Certifying the spin gap of an acyclic C₁₄H₁₆ hydrocarbon in the Hubbard model

The molecule is C₁₄H₁₆, with the SMILES C=CC=CC(=C)C=CC(=C)C=CC=C. Its 14 carbons, numbered in that order, have one π orbital each, and the 13 bonds are 1–2–3–4–5–6, 7–8–9–10, 11–12–13–14, 5–7 and 9–11. The Hamiltonian is H = −t Σ hᵢⱼ + U Σ nᵢ↑nᵢ↓, where hᵢⱼ = Σσ (c†ᵢσ cⱼσ + h.c.) hops along a bond. Here t = 1 and U = 3, so energies are in units of t.

For 14 π electrons in this finite lattice model, E(M) is the lowest energy with Sᶻ = M, that is, with total spin at least M. Is the ground state a singlet, and by what margin?

Bounds are rounded outwards (lower ones down, upper ones up). Gaps and percentages come from the rounded numbers.

The Hückel levels are ±2.095, ±1.879, ±1.532, ±1.356, ±0.738, ±0.477 and ±0.347, so 14 free electrons close a shell below a gap of 0.694. Atom by atom, the frontier orbitals are (0.26, 0.09, −0.23, −0.17, 0.17, 0.49, −0.26, −0.26, 0.17, 0.49, −0.17, −0.23, 0.09, 0.26) at −0.347 and (0.26, −0.09, −0.23, 0.17, 0.17, −0.49, 0.26, −0.26, −0.17, 0.49, −0.17, 0.23, 0.09, −0.26) at 0.347. Atoms 1, 3, 5, 8, 10, 11 and 13 form one sublattice, against seven in the other, so Lieb's theorem gives S = 0, but not the size of the gap.

Free electrons have −16.85 at M = 0 and −16.15 at M = 1. With the interaction, matrix-product states of bond dimension 200 give E(0) ≤ −9.114 and E(1) ≤ −8.726.

The trial states suggest Δ = E(1) − E(0) ≈ 0.388, but a positive lower bound on Δ needs a lower bound on E(1) above −9.114. We minimize ⟨H⟩ over moments for which ⟨A†B⟩ is a positive semidefinite matrix, and verify the dual solution in interval arithmetic. The sector enters as ⟨A†Z⟩ = 0 for Z = Σnᵢ − 14 and, for M = 1, the total Sᶻ − 1. Moments are averaged over particle–hole conjugation and the twofold symmetry of H. Rung 0 draws A and B from 1, cᵢσ, nᵢ, nᵢ↑nᵢ↓, cᵢ↑cᵢ↓ and the spins Sᵢ, and each later rung adds a family, all together with adjoints, spin-rotated images and i ↔ j.

rung | added | moments | seconds | E(0) ≥ | E(1) ≥ | Δ ≥ | Δ ≤
0 | – | 231 and 399 | 0.3 | −16.850 | −16.155 | −7.041 | 8.124
1 | nᵢ↓cᵢ↑ on the 14 atoms | 301 and 539 | 0.3 | −10.044 | −9.768 | −0.654 | 1.318
2 | Sᶻᵢcⱼ↑ + S⁻ᵢcⱼ↓ on the 13 bonds | 534 and 1020 | 1.2 | −9.517 | −9.222 | −0.108 | 0.791
3 | Sᶻᵢcₖ↑ + S⁻ᵢcₖ↓ on the 14 pairs i, k two bonds apart | 952 and 1871 | 5.1 | −9.300 | −9.075 | 0.039 | 0.574
4 | c†ᵢσ cⱼσ′ and cᵢσ cⱼσ′ on the 13 bonds | 1240 and 2529 | 12 | −9.292 | −9.058 | 0.056 | 0.566
5 | nᵢcⱼ↑ on the 13 bonds | 1722 and 3520 | 35 | −9.279 | −9.033 | 0.081 | 0.553

Rung 3 is the first to prove Δ > 0, and the last bracket is 122% as wide as the expected gap. So the ground state is a singlet, and these bounds put every other spin at least 0.081 higher. The differences of each rung's two lower bounds, 0.276, 0.295, 0.225, 0.234 and 0.246 from rung 1 on, are only estimates. At rung 3, a rotation-invariant mixture with only ⟨S²⟩ ≥ 2 has 952 moments and gives E(1) ≥ −9.299, a loss of 0.224.

Some uncertified moments at rung 5, beside the symmetry-averaged trial states', are:

moment | M = 0, optimum | M = 0, trial | M = 1, optimum | M = 1, trial
⟨Sᶻ₁⟩ | 0.000 | 0.000 | 0.108 | 0.085
⟨Sᶻ₂⟩ | 0.000 | 0.000 | −0.008 | −0.015
⟨Sᶻ₃⟩ | 0.000 | 0.000 | 0.058 | 0.058
⟨Sᶻ₄⟩ | 0.000 | 0.000 | 0.041 | 0.032
⟨Sᶻ₅⟩ | 0.000 | 0.000 | −0.005 | −0.007
⟨Sᶻ₆⟩ | 0.000 | 0.000 | 0.254 | 0.271
⟨Sᶻ₇⟩ | 0.000 | 0.000 | 0.052 | 0.077
⟨h₁₂⟩ | 1.405 | 1.452 | 1.303 | 1.363
⟨h₂₃⟩ | 0.865 | 0.808 | 0.959 | 0.900
⟨h₃₄⟩ | 1.335 | 1.362 | 1.195 | 1.205
⟨h₄₅⟩ | 0.826 | 0.762 | 0.931 | 0.888
⟨h₅₆⟩ | 1.237 | 1.327 | 1.015 | 0.994
⟨h₅₇⟩ | 0.823 | 0.758 | 0.924 | 0.959
⟨h₇₈⟩ | 1.345 | 1.378 | 1.202 | 1.099

For other values of U the first rungs give these lower bounds on Δ.

U | E(0) ≤ | E(1) ≤ | difference | rung 1 | rung 2 | rung 3 | rung 4
1 | −13.667 | −13.101 | 0.566 | 0.216 | 0.386 | 0.435 | 0.452
2 | −11.106 | −10.638 | 0.468 | −0.286 | 0.106 | 0.196 | 0.217
4 | −7.601 | −7.275 | 0.326 | −0.876 | −0.249 | −0.049 | −0.036
8 | −4.352 | −4.166 | 0.186 | −0.975 | −0.368 | −0.100 | −0.097
16 | −2.269 | −2.172 | 0.097 | −0.649 | −0.251 | −0.046 | −0.045